Exactly solvable pieces for the spin-3/2 Heisenberg model on the stacked kagome lattice, J = (3/4, 1)

Spins 3/2 sit on the infinite stacked kagome lattice (identical layers directly above each other). Its 3D cell has three sites (A1 to A3), and A2(0,1,0) is A2 shifted by (0,1,0) cells. Each cell's nine bonds form two symmetry classes:
class 1, J₁ = 3/4: A1–A2, A1–A2(0,1,0), A1–A3, A1–A3(−1,1,0), A2–A3, A2–A3(−1,0,0) (in a layer, making sheets)
class 2, J₂ = 1: A1–A1(0,0,1), A2–A2(0,0,1), A3–A3(0,0,1) (between layers, making chains)
H = Σ J Sᵢ·Sⱼ counts each bond once, with ħ = 1. Bound the ground-state energy per site, e.

Decimal bounds are rounded outwards (lower ones down, upper ones up). Gaps and percentages come from the printed numbers.

Let cₖ be the mean of ⟨S·S⟩ over class k. The classes have 2 and 1 bonds per site, so e = (3/2)c₁ + c₂. An operator inequality on a small piece, averaged over its symmetry copies, constrains c₁ and c₂ in any state. Minimizing e under such constraints gives a lower bound. A piece's sites are numbered as listed, and a sum of spins shares its letter with its quantum number.

Single bonds allow −15/4 ≤ c₁, c₂ ≤ 9/4, so e ≥ −75/8, with the optimum c = (−15/4, −15/4).

Stars.
(a) On the four-arm star {A1, A2, A3, A1(0,0,1), A1(0,0,−1)}, K = S₂+S₃+S₄+S₅ and T = S₁+K give S₁·K = (1/2)T(T+1) − (1/2)K(K+1) − 15/8, with minimum −21/2 at (K, T) = (6, 9/2) (next −9 at (5, 7/2), then −15/2 at (4, 5/2)). Its bonds 1–2, 1–3 (class 1) and 1–4, 1–5 (class 2) give 2c₁ + 2c₂ ≥ −21/2, which the last optimum's −15 violates.
(b) On the six-arm star {A1, A2, A3, A1(0,0,1), A1(0,0,−1), A2(0,1,0), A3(−1,1,0)}, K = S₂+…+S₇ and T = S₁+K give S₁·K = (1/2)T(T+1) − (1/2)K(K+1) − 15/8, with minimum −15 at (K, T) = (9, 15/2) (next −27/2 at (8, 13/2), then −12 at (7, 11/2)). Its bonds 1–2, 1–3, 1–6, 1–7 (class 1) and 1–4, 1–5 (class 2) give 4c₁ + 2c₂ ≥ −15, which the last optimum's −45/2 violates.
By (a) and (b), e = (1/4)(2c₁ + 2c₂) + (1/4)(4c₁ + 2c₂) ≥ −21/8 − 15/4 = −51/8, now at c = (−9/4, −3).

Simplices.
(c) On the triangle {A1, A2, A3}, T = S₁+S₂+S₃ gives S₁·S₂ + S₁·S₃ + S₂·S₃ = (1/2)T(T+1) − 45/8, with minimum −21/4 at T = 1/2 (next −15/4 at 3/2, then −5/4 at 5/2). Its three bonds of class 1 give 3c₁ ≥ −21/4, which the last optimum's −27/4 violates.
The new optimum also rests on a piece of an earlier kind.
(d) On the two-arm star {A1, A1(0,0,1), A1(0,0,−1)}, K = S₂+S₃ and T = S₁+K give S₁·K = (1/2)T(T+1) − (1/2)K(K+1) − 15/8, with minimum −6 at (K, T) = (3, 3/2) (next −9/2 at (2, 1/2), then −7/2 at (3, 5/2)). Its two bonds of class 2 give 2c₂ ≥ −6, which the last optimum's −6 just meets.
By (d) and (c), e = (1/2)(2c₂) + (1/2)(3c₁) ≥ −3 − 21/8 = −45/8, now at c = (−7/4, −3).

Complete multipartite pieces gain nothing, as c = (−7/4, −3) still satisfies the one inequality kept for these pieces: 2c₁ + 2c₂ ≥ −12, from equal weights on the square {A1, A2(0,0,1), A2, A1(0,0,1)} (opposite corners first).

Pieces with weighted inner bonds.
(e) On the 5-site piece {A1, A1(0,0,1), A1(0,0,−1), A2, A3}, K = S₄+S₅, L = S₂+S₃+K and T = S₁+L give 4S₁·L + 3S₄·S₅ = 2T(T+1) − 2L(L+1) + (3/2)K(K+1) − 75/4, with minimum −153/4 at (K, L, T) = (1, 4, 5/2) and (2, 5, 7/2) (next −141/4 at (0, 3, 3/2) and (3, 6, 9/2)). Its bonds 1–4, 1–5, 4–5 (class 1) and 1–2, 1–3 (class 2), counted with their weights, give 11c₁ + 8c₂ ≥ −153/4, which the last optimum's −173/4 violates.
(f) On the 7-site piece {A1, A1(0,0,1), A1(0,0,−1), A2, A3, A2(0,1,0), A3(−1,1,0)}, K = S₄+S₅, L = S₆+S₇, M = S₂+S₃+K+L and T = S₁+M give 4S₁·M + 3S₆·S₇ + 3S₄·S₅ = 2T(T+1) − 2M(M+1) + (3/2)L(L+1) + (3/2)K(K+1) − 30, with minimum −105/2 at (K, L, M, T) = (1, 1, 5, 7/2), (1, 2, 6, 9/2) and (2, 2, 7, 11/2) (next −99/2), up to swapping like groups of sites. Its bonds 1–4, 1–5, 1–6, 1–7, 4–5, 6–7 (class 1) and 1–2, 1–3 (class 2), counted with their weights, give 22c₁ + 8c₂ ≥ −105/2, which the last optimum's −125/2 violates.
By (e) and (f), e = (5/44)(11c₁ + 8c₂) + (1/88)(22c₁ + 8c₂) ≥ −765/176 − 105/176 = −435/88, now at c = (−57/44, −3).

Trial states give upper bounds.
Point the spins in a plane, with A1 at 0°, A2 at 120°, A3 at 240°, and turn them by 0°, 0° and 180° per cell along the three axes. Then c₁ = (9/4)cos 120° and c₂ = (9/4)cos 180°, so e ≤ −63/16 = −3.9375.
Put A3 down and A1 and A2 up, reversing with each step along the third axis. Then 4 of 6 and 3 of 3 bonds are antiparallel, so c = (−3/4, −9/4) and e ≤ −27/8 = −3.375.
On each antiparallel bond, with i up and j down, now apply exp(−2iθ SˣᵢSʸⱼ), and write s = sin θ, u = cos θ. These gates commute, and a partner of spin S shortens a site's mean spin by u^(2S). Summing 2S over a site's partners gives m = 12 (A1, A2) and 18 (A3). With g = uᵐ⁻¹, a gated bond's ⟨S·S⟩ is multiplied by gᵢgⱼ + s(gᵢ + gⱼ), and any other's by u^(2S) for each partner that its ends don't share:
  c₁ = (3/4)u¹⁸ − (3/2)u²⁸ − (3/2)su¹¹ − (3/2)su¹⁷
  c₂ = −(3/2)u²² − (3/4)u³⁴ − 3su¹¹ − (3/2)su¹⁷
At s = 0.08, c ≈ (−0.89262, −2.41546) and e ≤ −3.7543.

Each row keeps the pieces above it, except in the last column. Gaps run from the exact fractions above to the −63/16 of the coplanar state, relative to its magnitude.
pieces added | inequalities kept for these pieces (the strongest for each left side) | e ≥ | gap | e ≥ from these and single bonds
single bonds | 4 | −9.3750 | 138% | −9.3750
stars | 6 | −6.3750 | 62% | −6.3750
simplices | 1 | −5.6250 | 43% | −6.3750
complete multipartite pieces | 1 | −5.6250 | 43% | −7.8750
pieces with weighted inner bonds | 18 | −4.9432 | 26% | −4.9432
The last column also rests on:
  for simplices, e = c₂ + (1/2)(3c₁) ≥ −15/4 − 21/8 = −51/8
  for complete multipartite pieces, e = (1/2)c₁ + (1/2)(2c₁ + 2c₂) ≥ −15/8 − 6 = −63/8
Of the inequalities kept in all rows together, 19 aren't printed above, as no bound in the table needs them.

So −4.9432 ≤ e ≤ −3.9375. The coplanar state, with c = (−9/8, −9/4), leaves slack 63/8 in (e) and 39/4 in (f). Multiplied by 5/44 and 1/88, that is 89% and 11% of the gap of 177/176. With e ≤ −63/16, single bonds and the lettered inequalities force −1.750 ≤ c₁ ≤ −0.625; −3.000 ≤ c₂ ≤ −1.312.

Varying J₁ alone also uses:
  22c₁ ≥ −69/2, from weights 4 (1–2, 1–3, 1–4, 1–5) and 3 (2–3, 4–5) on the bow tie {A1, A2, A3, A2(0,1,0), A3(−1,1,0)}
The bound is then a broken line:
J₁ | optimal c | e ≥
0 to 11/8 | (−57/44, −3) | −3 − (57/22)J₁
11/8 to 2 | (−69/44, −9/4) | −9/4 − (69/22)J₁